Barta bounds for the 2pπ level of CH⁶⁺ at R = 1

An electron in ℝ³ has H = −½Δ − 6/r_A − 1/r_B in atomic units, with A and B fixed 1 apart. With ξ = r_A+r_B and η = r_B−r_A, 2pπ is ρe^(iφ)f(ξ)g(η), in cylindrical ρ and φ, where f has no node and g has no node. We enclose its energy E without any integral.

Bounds are rounded outwards (lower ones down, upper ones up). Gaps come from the printed bounds.

The atomic ψ = ρe^(iφ)exp(−3r_A) has Hψ/ψ = −9/2 − 1/r_B, which has no floor. With both cusps, ρe^(iφ)exp(−3r_A − (1/2)r_B) has Hψ/ψ = −37/8 − (3/2)cos θ, where AB subtends θ at the electron, so −49/8 ≤ E ≤ −25/8.

For E = −2p², 2r_Ar_B(H−E) acts on fg as the sum of
X = −(ξ²−1)∂² − 4ξ∂ + p²(ξ²−1) − 7ξ and Y = −(1−η²)∂² + 4η∂ + p²(1−η²) − 5η.
X's lowest eigenvalue α and Y's lowest β grow with p and cancel at 2pπ, so α + β ≥ 0 at some p proves E ≥ −2p². By Barta's inequality they lie within the ranges of Xf/f and Yg/g for positive trial functions.

From below, take p = 1.647, t = (ξ−1)/(ξ+1) in [0,1), and f = (ξ+1)^(0.126) e^(−1.647ξ)h(t). Then Xf/f has the term (3.294×2.126 − 7)ξ ≥ 0.003044, and the rest is −0.6670 − 0.1419t − [t(1−t)²h″ + (2 − 8.336t − 0.252t²)h′]/h. Put h = exp(∫v dt) with v = 0.017. That makes the rest
−0.7010 − 0.0005t + 0.0049t² − 0.0003t³,
whose turning and end values are −0.7010 at t = 0, −0.7011 at 0.05 and −0.6969 at 1. Adding the ξ term's 0.003044, α ≥ −0.699.
Put g = exp(∫v dη) with v = 1.276 + 0.203η. Then Yg/g = 2.7126 − 5η − 2.7126η² − (1−η²)(1.8312 + 0.5181η + 0.0412η²) + 4η(1.276 + 0.203η)
= 0.8814 − 0.4141η − 0.1106η² + 0.5181η³ + 0.0412η⁴,
whose turning and end values are 0.7080 at η = −1, 0.9999 at −0.46, 0.7098 at 0.57 and 0.9160 at 1. So β ≥ 0.708, α + β ≥ 0.009, and E ≥ −2(1.647)² ≥ −5.426. Here and below, coefficients are shown rounded, but each step and value uses the exact ones.

From above, take p = 1.633, and f = (ξ+1)^(0.14) e^(−1.633ξ)h(t). Then Xf/f has the term (3.266×2.14 − 7)ξ ≤ −0.01076, and the rest is −0.7372 − 0.1596t − [t(1−t)²h″ + (2 − 8.252t − 0.28t²)h′]/h. Put h = exp(∫v dt) with v = 0.02. That makes the rest
−0.7772 + 0.0050t + 0.0064t² − 0.0004t³,
which runs from −0.7772 at t = 0 to −0.7662 at 1. Adding the ξ term's −0.01076, α ≤ −0.776.
Put g = exp(∫v dη) with v = 1.35 + 0.09η. Then Yg/g = 2.6667 − 5η − 2.6667η² − (1−η²)(1.9125 + 0.243η + 0.0081η²) + 4η(1.35 + 0.09η)
= 0.7542 + 0.157η − 0.4023η² + 0.243η³ + 0.0081η⁴,
whose turning and end values are −0.0400 at η = −1, 0.7721 at 0.25, 0.7500 at 0.81 and 0.7600 at 1. So β ≤ 0.773, α + β ≤ −0.003, and E ≤ −2(1.633)² ≤ −5.333.

At p = 1.647, α's floor −0.699 becomes −0.81 without the coefficient 0.017. At p = 1.647, β's floor 0.708 becomes −4.19 without the coefficient 1.276 and −0.11 without the coefficient 0.203. Without (ξ+1)^(0.126), Xf/f would fall like −0.412ξ and give no bound.

Tuning p and the polynomials in the two exponents, of the listed degrees in t and η, gives these bounds on E. It starts from a fit to the finite-difference results below. The slack is how far the floors lie under α and β at the true p.
degrees | lower | upper | gap/(−E) | slack under α, β | time
0, 0 | −14.2 | −2.4 | 220% | 0.1, 6 | 4 ms
0, 1 | −6.13 | −5.28 | 16% | 0.1, 0.8 | 30 ms
1, 2 | −5.416 | −5.350 | 1.2% | 8×10⁻⁵, 0.07 | 70 ms
1, 3 | −5.374 | −5.362 | 0.22% | 8×10⁻⁵, 0.01 | 0.1 s
2, 4 | −5.36603 | −5.36509 | 0.018% | <10⁻⁶, 0.0008 | 0.1 s
3, 6 | −5.365476 | −5.365459 | 0.00032% | <10⁻⁶, 8×10⁻⁶ | 0.1 s

Finite differences, uncertified, give E ≈ −5.36547 and α = −β ≈ −0.7594. At degree 2, the best Yg/g touches its floor at −1.00 (weight 0.10) and 0.57 (weight 0.90), the weights being the Lagrange multipliers of the search for the highest floor. As a distribution these have ⟨η⟩ = 0.41 and ⟨η²⟩ = 0.39, against the true 0.46 and 0.33.